Tangent bounds for a 3D quantum dot with 11 electrons (10 up, 1 down) at coupling 1/4

In the 3D continuum and in oscillator units, 11 electrons (10 up, 1 down) have H = Σ (pᵢ² + rᵢ²)/2 + Σ 1/(4rᵢⱼ), with 55 pairs. Bound the lowest energy E.

Final and intermediate bounds are rounded outwards (lower ones down, upper ones up), with their coefficients rounded in the safe direction. Gaps come from the printed bounds.

1. No repulsion. The shells hold 1, 3, 6 up and 1 down, with 15 quanta in all, so E ≥ 15 + 33/2 = 31.5.

2. One tangent. 1/r is convex in r², so 1/r ≥ 3/(2d) − r²/(2d³) for any d > 0, which leaves a solvable oscillator. The sum of rᵢⱼ² is the particle number times the sum of squared distances from the centre of mass, so only the relative modes soften, to a frequency Ω. Here Ω² = 1 − 2.75/d³ and the constant is 20.625/d. Filling shells, the relative modes give at least 30Ω. At and near the optimized d:
d = 2.3: Ω = √(1 − 2.75/2.3³) ≥ 0.8797 and E ≥ 3/2 + 30·0.8797 + 20.625/2.3 ≥ 36.858
d = 2.56: Ω = √(1 − 2.75/2.56³) ≥ 0.9143 and E ≥ 3/2 + 30·0.9143 + 20.625/2.56 ≥ 36.985
d = 3.2: Ω = √(1 − 2.75/3.2³) ≥ 0.9571 and E ≥ 3/2 + 30·0.9571 + 20.625/3.2 ≥ 36.658

3. A tangent for each kind of pair. Take d = 2.2 for the ten ↑↓ pairs and 2.6 for the 45 ↑↑ pairs.
The ↑ and ↓ clouds oscillate against each other at √(1 − 2.75/2.2³) ≥ 0.8612.
Within ↑ there are at least 57/2 quanta with zero-point motion, at √(1 − 2.5/2.6³ − 0.25/2.2³) ≥ 0.9133.
E ≥ 3/2 + (3/2)·0.8612 + (57/2)·0.9133 + 3.75/2.2 + 16.875/2.6 ≥ 37.015.

4. Onsager's smearing. Smear each electron over a ball of radius 0.45R, which can only lower the repulsion, and add an opposite ball of charge 11 and radius R at their centre of mass. The field's energy is positive, a ball's own is 0.6Q²/radius, and the big one's potential at a distance s is at least 11(3R² − s²)/(2R³). So Σ 1/rᵢⱼ ≥ C/R − Σ rᵢⱼ²/(2R³), with C = 1.5·11² − 0.3·11²·0.45² − 0.6·11² − 0.6·11/0.45 ≥ 86.88, where step 2 had 82.5.
R = 2.5: Ω = √(1 − 2.75/2.5³) ≥ 0.9077 and E ≥ 3/2 + 30·0.9077 + 21.72/2.5 = 37.419

5. A determinant. Fill the unit oscillator's orbitals, labelled by Cartesian quanta: (0,0,0) (1,0,0) (0,1,0) (0,0,1) (2,0,0) (1,1,0) (1,0,1) (0,2,0) (0,1,1) (0,0,2) for spin up; (0,0,0) for spin down. The pair distribution follows from the form factors ⟨a|e^(ik·r)|b⟩, quoted without e^(−x/2), where x = k²/2. Each mode contributes the Laguerre polynomial Lₙ(y) on the diagonal, and the squared modulus (m!/n!)y^(n−m)[Lₘ^(n−m)(y)]² between m < n quanta, with y half the square of that component of k.
Averaged over directions, the square of the diagonal form factors' sum is 121 − 110x + 36x² − 5x³ + x⁴/4.
Exchange removes the sum of all squared moduli, 10 + 5x² − x³ + x⁴/4 (spin up) and 1 (spin down).
Halving the rest, Σ⟨e^(ik·rᵢⱼ)⟩ = (55 − 55x + 31x²/2 − 2x³)e^(−x). By Fourier transformation, xʲe^(−x) adds to ⟨rˢ⟩ the Gaussian's value times (−s/2)(1 − s/2)…(j − 1 − s/2).
In Σ⟨1/rᵢⱼ⟩ the powers of x count as 1, 1/2, 3/4, 15/8 times √(2/π), which gives (55 − 55/2 + 93/8 − 15/4)·√(2/π) ≤ 28.226.
No particle can lose a quantum, so the centre of mass is in its ground state, and the relative motion has the oscillator energy 15 + 15 = 30, half of it kinetic.

6. The upper bound. Stretching only the relative coordinates by t gives ⟨H⟩ ≤ 3/2 + 15/t² + 15t² + 7.0565/t. At t = 1.06, E ≤ 38.362.

Result: 37.419 ≤ E ≤ 38.362. Relative to the trial energy's rise above step 1, 6.862, the gaps are 20.1% (one tangent), 19.6% (tangents by spin) and 13.7% (Onsager). The trial state's pairs have an rms distance of 1.06·√(11·30/55) ≈ 2.60 and a mean 1/r of 0.484, where step 2's tangent at d = 2.56 credits them with 0.384.

The smearing and the same determinant at other couplings, with gaps relative to the upper bound's rise above 63/2:
Coupling 0.05: 32.7071 ≤ 3/2 + 30·√(1 − 0.55/2.4³) + 4.344/2.4 ≤ E ≤ 3/2 + 15(1.01² + 1/1.01²) + 1.4113/1.01 ≤ 32.9033, a gap of 14.0%
Coupling 0.15: 35.0862 ≤ 3/2 + 30·√(1 − 1.65/2.46³) + 13.032/2.46 ≤ E ≤ 3/2 + 15(1.035² + 1/1.035²) + 4.2339/1.035 ≤ 35.6618, a gap of 13.8%
Coupling 0.375: 40.278 ≤ 3/2 + 30·√(1 − 4.125/2.56³) + 32.58/2.56 ≤ E ≤ 3/2 + 15(1.08² + 1/1.08²) + 10.58475/1.08 ≤ 41.657, a gap of 13.6%
Coupling 0.625: 45.814 ≤ 3/2 + 30·√(1 − 6.875/2.67³) + 54.3/2.67 ≤ E ≤ 3/2 + 15(1.14² + 1/1.14²) + 17.64125/1.14 ≤ 48.011, a gap of 13.3%
Coupling 1.25: 58.762 ≤ 3/2 + 30·√(1 − 13.75/2.9³) + 108.6/2.9 ≤ E ≤ 3/2 + 15(1.25² + 1/1.25²) + 35.2825/1.25 ≤ 62.764, a gap of 12.8%